Casimir bounds for Fe₆Cu₃ as a 9-site fragment of the face-centred cubic lattice

Sites 1, 2, 3, 5, 7, 8 are Fe³⁺ (s = 5/2); sites 4, 6, 9 are Cu²⁺ (s = 1/2). H = Σ J Sᵢ·Sⱼ over 16 bonds (model values, cm⁻¹):
J = 40 on 1–4, 2–6, 3–4, 4–5, 4–8, 5–6, 7–9, 8–9
J = 20 on 1–2, 1–3, 1–5, 2–5, 3–7, 3–8, 5–8, 7–8
Bound E₀, the lowest of its 373,248 energies, by splitting H into solvable pieces.

Bounds are rounded outwards (lower ones down, upper ones up). Gaps, the slack and its shares come from the printed numbers.

If H is a sum of pieces, E₀ is at least the sum of their lowest eigenvalues. S(A) sums the spins on the sites A, so S(A)² = Σ s(s+1) + 2Σ Sᵢ·Sⱼ. Two such spins of sizes a and b, coupled to c (written a ⊗ b → c), have S(A)·S(B) = [c(c+1) − a(a+1) − b(b+1)]/2. Images are under (1 3)(2 7)(5 8)(6 9).

Minimizing each bond, E₀ ≥ −8×20×(5/2)×(5/2 + 1) − 8×40×(1/2)×(5/2 + 1) = −1960. That would need S₅·S(1,2,4,6,8) = −3×8.75 − 2×1.75 = −29.75, below its minimum −23.75.

A star is a site with some of its neighbours. A linear program shares the couplings among stars:
  10 S₅·S(1,2,4,6,8) ≥ −10×(5/2)×(17/2 + 1) = −237.5; likewise S₈·S(3,4,5,7,9)
  10 S₁·S(2,3,4,5) ≥ −10×(5/2)×(8 + 1) = −225; likewise S₃·S(1,4,7,8)
  30 S₄·S(1,3,5,8) ≥ −30×(1/2)×(10 + 1) = −165
  10 S₂·S(1,5,6) ≥ −10×(5/2)×(11/2 + 1) = −162.5; likewise S₇·S(3,8,9)
  30 S₆·S(2,5) ≥ −30×(1/2)×(5 + 1) = −90; likewise S₉·S(7,8)
Pairs in several pieces get their full J: 2×10 = 20 on 1–2, 1–3, 1–5, 2–5, 5–8; 30 + 10 = 40 on 1–4, 2–6, 4–5, 5–6 (and pairs equivalent by symmetry). So E₀ ≥ −2×237.5 − 2×225 − 165 − 2×162.5 − 2×90 = −1595. No weights do better: ⟨Sᵢ·Sⱼ⟩ = −8.5 on 1–2, 3–7; −6.25 on 1–3, 1–5, 3–8; −1.5 on 1–4, 3–4; −6.5 on 2–5, 7–8; −1.25 on 2–6, 4–5, 4–8, 7–9; −1.75 on 5–6, 8–9; −8 on 5–8 obeys all such inequalities at this energy. But it makes S(1,2,5)² = 26.25 + 2×(−8.5 − 6.25 − 6.5) = −16.25, below its minimum 0.75.

Adding triangles:
  20 S₄·S(1,3,5,8) ≥ −20×(1/2)×(10 + 1) = −110
  10 S(1,2,5)² ≥ 10×(1/2)×(3/2) = 7.5; likewise S(3,7,8)²
  10 S(1,3,4)² ≥ 10×(1/2)×(3/2) = 7.5
  10 S(4,5,8)² ≥ 10×(1/2)×(3/2) = 7.5
  40 S₆·S(2,5) ≥ −40×(1/2)×(5 + 1) = −120; likewise S₉·S(7,8)
Pairs in several pieces get their full J: 2×20 = 40 on 1–4, 4–5 (and pairs equivalent by symmetry). Subtract the squares' s(s+1) terms, 20×0.75 + 100×8.75 = 890. So E₀ ≥ −110 + 2×7.5 + 7.5 + 7.5 − 2×120 − 890 = −1210. Bicliques such as S(1,8)·S(3,4,5) gain nothing.

Any state's mean energy bounds E₀ from above. A collinear state with 2, 3, 5, 9 down frustrates 1–4, 2–5, 4–8, 7–8 and gives −6×125 − 6×50 + 2×50 + 2×125 = −700. In a coupled state Sᵢ acts as gᵢS(A) (projection theorem), with g = 1 at first. Joining A to B adds the energy K times the product S(A)·S(B), where K = Σ J gᵢgⱼ over the bonds between them:
  Align S(1,6) to 3: g = 1/6 for s = 1/2 and 5/6 for s = 5/2.
  Align S(3,5) to 5: g = 1/2.
  Align S(4,7) to 3: g = 1/6 for s = 1/2 and 5/6 for s = 5/2.
  S(4,7) with S₈, 3 ⊗ 5/2 → 9/2: product (24.75 − 12 − 8.75)/2 = 2, K = 40×(1/6) + 20×(5/6) = 70/3, energy 140/3; g scales by (12 + 2)/24.75 = 56/99 and 43/99.
  S(4,7,8) with S₉, 9/2 ⊗ 1/2 → 4: product (20 − 24.75 − 0.75)/2 = −2.75, K = 40×(140/297) + 40×(43/99) = 10760/297, energy −2690/27; g scales by (24.75 − 2.75)/20 = 11/10 and −1/10.
  S(3,5) with S(4,7,8,9), 5 ⊗ 4 → 1: product (2 − 30 − 20)/2 = −24, K = 2×40×(14/135)×(1/2) + 20×(1/2)×(14/27) + 2×20×(43/90)×(1/2) = 170/9, energy −1360/3; g scales by (30 − 24)/2 = 3 and −2.
  S(1,6) with S(3,4,5,7,8,9), 3 ⊗ 1 → 2: product (6 − 12 − 2)/2 = −4, K = 2×20×(5/6)×(3/2) + 40×(−28/135)×(5/6) + 40×(1/6)×(3/2) = 4300/81, energy −17200/81; g scales by (12 − 4)/6 = 4/3 and −1/3.
  S(1,3…9) with S₂, 2 ⊗ 5/2 → 1/2: product (0.75 − 6 − 8.75)/2 = −7, K = 20×(10/9) + 20×(−1/2) + 40×(2/9) = 190/9, energy −1330/9.
So E₀ ≤ 140/3 − 2690/27 − 1360/3 − 17200/81 − 1330/9 = −70180/81, with S = 1/2.

method | certified E₀ | relative gap to −930.58
16 bonds | ≥ −1960.00 | 111%
+ 95 stars | ≥ −1595.00 | 71%
+ 8 triangles | ≥ −1210.00 | 30%
+ 11 bicliques | ≥ −1210.00 | 30%
+ mixtures of S(A)², S(B)², S(A)·S(B) (0.3 s) | ≥ −981.96 | 5.5%
SDP, ⟨O†O⟩ ≥ 0 for O linear in the spins (20 moments, <0.1 s) | ≥ −1199.94 | 29%
SDP, O quadratic (311 moments, 0.1 s) | ≥ −955.50 | 2.7%
collinear | ≤ −700.00 | 25%
coupled | ≤ −866.41 | 6.9%
matrix-product state (80 multiplets kept, S = 1/2, 0.9 s) | ≤ −930.58 | 0

Uncertified ⟨Sᵢ·Sⱼ⟩, averaged over images, in the matrix-product state (coupled state in brackets): −5.56 (−7.00) on 1–2, −6.18 (−5.00) on 1–3, −0.40 (−0.28) on 1–4, −4.53 (−5.37) on 1–5, −0.86 (2.58) on 2–5, −1.21 (−1.43) on 2–6, −0.41 (−0.46) on 4–5, −0.97 (−1.10) on 5–6, −6.53 (−5.73) on 5–8. The last split's slack, −930.58 + 1210 = 279.42, divides among its pieces by how far their means in that state (from unrounded correlations) exceed their minima:
piece | mean | minimum | share with images
20 S₄·S(1,3,5,8) | −32 | −110 | 28%
10 S(1,2,5)² | 43.6 | 7.5 | 26%
40 S₆·S(2,5) | −87 | −120 | 24%
10 S(1,3,4)² | 43 | 7.5 | 13%
10 S(4,5,8)² | 36 | 7.5 | 10%
Rounding makes the shares total 101%.